Temple's bound with a proved gap for a 15-site piece of the square lattice in the Hubbard model

The sites, with one orbital each, lie on a square grid:

 1   2
 3   4   5   6   7
 8   9  10  11  12
13      14  15

The 20 nearest-neighbour bonds are 1–2, 3–4–5–6–7, 8–9–10–11–12, 14–15, 1–3, 2–4, 3–8, 4–9, 5–10, 6–11, 7–12, 8–13, 10–14 and 11–15. The Hamiltonian is H = −t Σ hᵢⱼ + U Σ nᵢ↑nᵢ↓, where hᵢⱼ = Σσ (c†ᵢσ cⱼσ + h.c.) hops along a bond. Here t = 1 and U = 8, so energies are in units of t.

With four electrons and total spin 0, this finite lattice model has 4,200 multiplets, with energies E₀ ≤ E₁ ≤ …. We bound E₀ from both sides, using only products of the Hamiltonian with vectors.

Bounds are rounded outwards: lower ones (including Temple's ρ) down, and upper ones (the mean energies) up. Differences and percentages come from the printed numbers.

Temple's inequality says that a state with mean energy m and variance σ² gives E₀ ≥ m − σ²/(ρ − m), provided that m < ρ ≤ E₁. It follows from ⟨(H − E₀)(H − ρ)⟩ ≥ 0. A Ritz value for E₁ is an upper bound, so it can't serve as ρ. But the repulsion is positive, so no level Eⱼ falls as U grows, and at U = 0 all are known. The one-electron levels are ±2.9947, ±2.3758, ±1.5224, ±1.2690, ±1.1464, ±0.3807 and 0 (three times). Listing their occupations from the lowest up, the free singlets begin:

level | occupations | energy
E₀ | 22 | −10.7410
E₁ | 211 | −9.8876
E₂ | 2101 | −9.6342
E₃ | 21001 | −9.5116
E₄ | 121 | −9.2687
E₅ | 202 | −9.0342

The free E₁ gives ρ = −9.888, but at U = 8 the best trial state has m = −9.634072, which is above it. So start from E₅ ≥ −9.035 and raise U in steps, with the start and the steps planned from the numerical low spectrum up to the final U. Eⱼ ≥ x means that at most j levels lie below x, so finding i of them in a window under x leaves at most j − i below the window, there and at all larger U. Residuals verify each value to 10⁻⁴ (0.07 s in all, without the planning).

U | known | eigenvalues found below that | conclusion
0.75 | E₅ ≥ −9.035 | −9.0439 | E₄ ≥ −9.044
1.75 | E₄ ≥ −9.044 | −9.0510 | E₃ ≥ −9.052
2.5 | E₃ ≥ −9.052 | −9.0598 | E₂ ≥ −9.060
4.5 | E₂ ≥ −9.060 | −9.0651 | E₁ ≥ −9.066

So ρ = −9.066 is valid at U = 8, whereas such a chain from E₃ or E₄ is estimated to end near −9.53 or −9.42. The trial states are Lanczos vectors grown from the free ground singlet, which has Σ⟨nᵢ↑nᵢ↓⟩ = 0.00848 + 0.00895 + 0.04228 + 0.06176 + 0.01552 + 0.02326 + 0.00504 + 0.01876 + 0.02239 + 0.03676 + 0.07165 + 0.00849 + 0.00045 + 0.00430 + 0.00741 = 0.33550, and so m ≈ −10.7410 + 8×0.33550. The tridiagonal matrix begins with −8.06, 3.48, 10.18, 3.88, 4.41 on its diagonal and 4.17, 4.87, 9.48, 5.07 beside it. Lehmann's bound is Temple's for the vector of the same Krylov space that makes it highest. Widths are shares of the 1.58 that m gains in all.

Lanczos steps | m ≥ E₀ | σ² | ρ − m | Temple | width | Lehmann | width
0 | −8.056 | 17.4 | −1.010 | no bound | – | no bound | –
1 | −9.405 | 2.25 | 0.339 | −16.1 | 424% | −15.6 | 392%
2 | −9.529 | 0.605 | 0.463 | −10.84 | 83% | −10.55 | 65%
3 | −9.599 | 0.207 | 0.533 | −9.99 | 25% | −9.87 | 17%
4 | −9.617 | 0.0901 | 0.551 | −9.79 | 11% | −9.716 | 6.3%
6 | −9.6318 | 0.0118 | 0.5658 | −9.653 | 1.3% | −9.645 | 0.84%
8 | −9.63359 | 0.00231 | 0.56759 | −9.6377 | 0.26% | −9.6358 | 0.14%
10 | −9.63396 | 0.000515 | 0.56796 | −9.63487 | 0.058% | −9.63442 | 0.029%
12 | −9.634047 | 0.000144 | 0.568047 | −9.63431 | 0.017% | −9.63416 | 0.0072%
15 | −9.634072 | 0.0000156 | 0.568072 | −9.634100 | 0.0018% | −9.634086 | 0.00089%

Taking E₀ ≈ −9.634072, after three steps the upper bound is off by 0.035 and Temple's by 0.36. The inequality allows the admixed states to sit at ρ, 0.568 above E₀, while their typical excitation energy σ²/(m − E₀) is 0.207/0.035 ≈ 5.9. The numerical E₁ ≈ −8.835 in place of ρ would narrow Temple's last bracket by a factor of 1.41. Temple's last bound is −9.634100, and Lehmann's best gives −9.634086 ≤ E₀ ≤ −9.634072. This singlet is nondegenerate, with the next at least 0.568072 higher.